Effective mass along ∇z from the ground state's density, in an orthorhombic lattice with space group Pnna

In the infinite continuum, H = −∇² + (∇²√ρ)/√ρ has ground state √ρ, where

ρ = 1 − 0.25 C₁ − 0.5 C₂ + 0.15 C₃
C₁ = cos y cos z
C₂ = sin x sin z
C₃ = sin 2x sin y

The coordinates are the phases of the reciprocal basis vectors, in which ∇² = ∂x² + 0.75∂y² + 1.25∂z². For small k along ∇z the lowest band is φ|k|². Bound φ = m/m*, which is also a mean-field condensate's superfluid fraction at this density.

Bounds are rounded outwards (lower ones down, upper ones up). Percentages come from the printed numbers.

For periodic u, the state √ρ exp(iκ(z + u)) has energy κ²J, where J = ⟨ρ|∇(z + u)|²⟩ is a mean over the cell. The best u is exact to order κ², so φ = min J/1.25. Subdividing the cell proves 0.42 ≤ ρ ≤ 1.58, so φ ≥ 0.42. By Cauchy–Schwarz, any conserved current also gives a lower bound. A uniform one gives φ ≥ 1/⟨1/ρ⟩ ≥ 0.90, and straight streamlines (Leggett) the mean of each line's harmonic mean, φ ≥ 0.91. At fixed z, ρ averages to 1, so no u(z) improves on φ ≤ 1.

Any u has a residual r = ∇·ρ∇(z + u), and correcting it would lower J by exactly ⟨r (−∇·ρ∇)⁻¹ r⟩. Replacing ρ there by its extremes puts the minimum between J − R/0.42 and J − R/1.58, where R = ⟨r (−∇²)⁻¹ r⟩. These ten waves are needed, with −∇²f = tf:

wave | t | mean square
f₁ = cos y sin z | 2 | 1/4
f₂ = sin x cos z | 2.25 | 1/4
f₃ = sin x cos y | 1.75 | 1/4
f₄ = cos x sin y cos z | 3 | 1/8
f₅ = sin 2z | 5 | 1/2
f₆ = sin x cos y cos 2z | 6.75 | 1/8
f₇ = cos 2y sin 2z | 8 | 1/4
f₈ = sin 2x sin 2y sin z | 8.25 | 1/8
f₉ = cos 2x sin 2z | 9 | 1/4
f₁₀ = cos 3x sin y cos z | 11 | 1/8

∇z·∇C₁ = −1.25 f₁, ∇z·∇C₂ = 1.25 f₂ and ∇z·∇C₃ = 0. So u = 0 has r = 0.3125 f₁ − 0.625 f₂ and R = 0.3125²×(1/4)/2 + 0.625²×(1/4)/2.25 ≈ 0.05561, giving 0.894 ≤ φ ≤ 0.972, which gains nothing from below. Next vary u in f₁ and f₂.

−∇·(C₁∇f₁) = (5/8) f₅ + f₇
−∇·(C₂∇f₁) = (3/8) f₃ − (13/8) f₆
−∇·(C₃∇f₁) = (11/8) f₈
−∇·(C₁∇f₂) = (1/2) f₃ + (7/4) f₆
−∇·(C₂∇f₂) = (5/8) f₅ − (9/8) f₉
−∇·(C₃∇f₂) = (1/8) f₄ − (17/8) f₁₀

With coefficients c₁ and c₂, J = 1.25 − 0.15625 c₁ + 0.3125 c₂ + 0.5 c₁² + 0.5625 c₂². Near its minimum, u = 0.16 f₁ − 0.28 f₂ has J ≈ 1.19440 and
r = −0.0075 f₁ + 0.005 f₂ − 0.005 f₃ + 0.00525 f₄ − 0.0625 f₅ − 0.2525 f₆ + 0.04 f₇ − 0.033 f₈ + 0.1575 f₉ − 0.08925 f₁₀.
Then R ≈ 0.00243 (its largest parts being 49% from f₆, 28% from f₉ and 16% from f₅), so 0.9508 ≤ φ ≤ 0.9543. The best u has the symmetry of ∇z·∇ρ, and all such waves up to a cutoff give:

symmetrized waves in u | J/1.25 ≤ | φ ≥ | φ ≤ | width/(1 − φ) | time
3 with t ≤ 2.25 | 0.9556 | 0.9510 | 0.9544 | 7.3% | 1 ms
7 with t ≤ 5.25 | 0.9552 | 0.9513 | 0.9542 | 6.2% | 0.8 ms
16 with t ≤ 9 | 0.95361 | 0.95314 | 0.95349 | 0.75% | 5 ms
38 with t ≤ 17 | 0.953410 | 0.953352 | 0.953395 | 0.092% | 1 ms
84 with t ≤ 29 | 0.9533846 | 0.9533776 | 0.9533828 | 0.011% | 3 ms
188 with t ≤ 49 | 0.95338115 | 0.95338098 | 0.95338111 | 0.00028% | 8 ms

So 1.04889848 ≤ m*/m ≤ 1.04889863. Second order in ρ − 1 gives 1 − 0.05561/1.25, which is provably too high, by about 4.6% of 1 − φ. Along ∇x, φ lies in [0.9658, 0.9659], so that direction is lighter. Along ∇y, φ lies in [0.9929, 0.9930], so that direction is lighter.

Changing the modulation gives:

ρ | second order | certified φ
1 − 0.125 C₁ − 0.25 C₂ + 0.075 C₃ | 0.9889 | [0.9887, 0.9888]
1 − 0.5 C₂ + 0.15 C₃ | 0.9653 | [0.9639, 0.9640]
1 − 0.25 C₁ + 0.15 C₃ | 0.9902 | [0.9901, 0.9902]
1 − 0.25 C₁ − 0.5 C₂ | 0.9555 | [0.9534, 0.9535]